Levels of a spiked oscillator, bounded by its classical partition function

In the continuum in three dimensions, H = −∇² + V(r) (ħ = 1, mass ½), with V(r) = r² + 10/r^(3/2). Bound the lowest level E for ℓ = 0, 1, 2, 3, 4, 7 and 9, from integrals of the Boltzmann factor e^(−tV). Errors, in brackets, are relative to the kinetic energy.

Bounds are rounded outwards (lower ones down, upper ones up). Errors come from the printed numbers, unless stated otherwise.

Dividing out r^ℓ makes each of these levels a ground state in D = 3 + 2ℓ dimensions. There the classical partition function is Z = cJ/t^(D/2), with J = ∫r^(D−1) e^(−tV) dr and c = 2^(1−D)/Γ(D/2). Golden–Thompson gives e^(−tE) ≤ Z for every t (Symanzik's bound). One can instead bound the kinetic energy by the density's entropy (log-Sobolev), and then use Gibbs' variational principle. That raises the bound to E ≥ (D ln(e/2) − ln Z)/t, which is exact for an oscillator. For comparison, Hardy's inequality gives E ≥ min[V + 0.25(D − 2)²/r²]. From above, ψ = e^(−tV/2) has the energy ⟨V⟩ + 0.25t²⟨V′²⟩, where V′ = 2r − 15/r^(5/2). Integrals are enclosed in interval arithmetic, and errors are measured from the middle of a validated node count's interval.

For ℓ = 0, D = 3, c = 1/(2√π) and 9.324 < E < 9.325, with a kinetic energy near 1.01.
- Hardy's inequality gives the minimum of V + 0.25/r², at r ≈ 1.8, so E ≥ 7.45 (186%).
- Symanzik, at t = 2.6: J ≈ 9.153×10⁻⁹ and ln Z ≈ −21.208, so E ≥ 8.15 (116%).
- Log-Sobolev, at t = 1.7: J ≈ 8.926×10⁻⁶, so tE is at least about 0.921 + 13.688, and E ≥ 8.59 (73%). Numerically, Gibbs' step causes 39% of the unrounded error.
- The trial state, at t = 0.69: ⟨V⟩ ≈ 8.365 and ⟨V′²⟩ ≈ 9.8745, so E ≤ 9.55 (22%).

The log-Sobolev bound in the other sectors:
ℓ | c | t | J | ln Z | lower
1 | 1/(12√π) | 1.5 | 0.0001640 | −12.787 | 9.54 (25%)
2 | 1/(120√π) | 1.4 | 0.001606 | −12.972 | 10.79 (8.9%)
3 | 1/(1680√π) | 1.2 | 0.04408 | −11.941 | 12.25 (3.5%)
4 | 1/(30240√π) | 1.2 | 0.25953 | −13.2409 | 13.846 (1.5%)
7 | 1/(518918400√π) | 1.1 | 292.49 | −15.7713 | 19.079 (0.25%)
9 | 1/(670442572800√π) | 1.06 | 45173.7 | −17.69712 | 22.7745 (0.094%)

The other two lower bounds, the trial state's upper bound, and the true level with its uncertified kinetic energy:
ℓ | Hardy | Symanzik | trial state | E between | ⟨T⟩
1 | 8.05 (118%) | 8.72 (76%) | 10.25 (19%) | 9.940 and 9.941 | 1.60
2 | 9.09 (77%) | 9.50 (60%) | 11.31 (12%) | 11.012 and 11.013 | 2.51
3 | 10.43 (55%) | 10.44 (55%) | 12.61 (6.7%) | 12.373 and 12.374 | 3.53
4 | 11.96 (43%) | 11.48 (53%) | 14.09 (3.8%) | 13.9162 and 13.9163 | 4.59
7 | 17.12 (25%) | 15.05 (52%) | 19.156 (0.74%) | 19.0987 and 19.0988 | 7.78
9 | 20.80 (20%) | 17.64 (52%) | 22.814 (0.31%) | 22.78376 and 22.78377 | 9.87

Hardy beats Symanzik for ℓ = 4, 7 and 9, but never beats log-Sobolev here.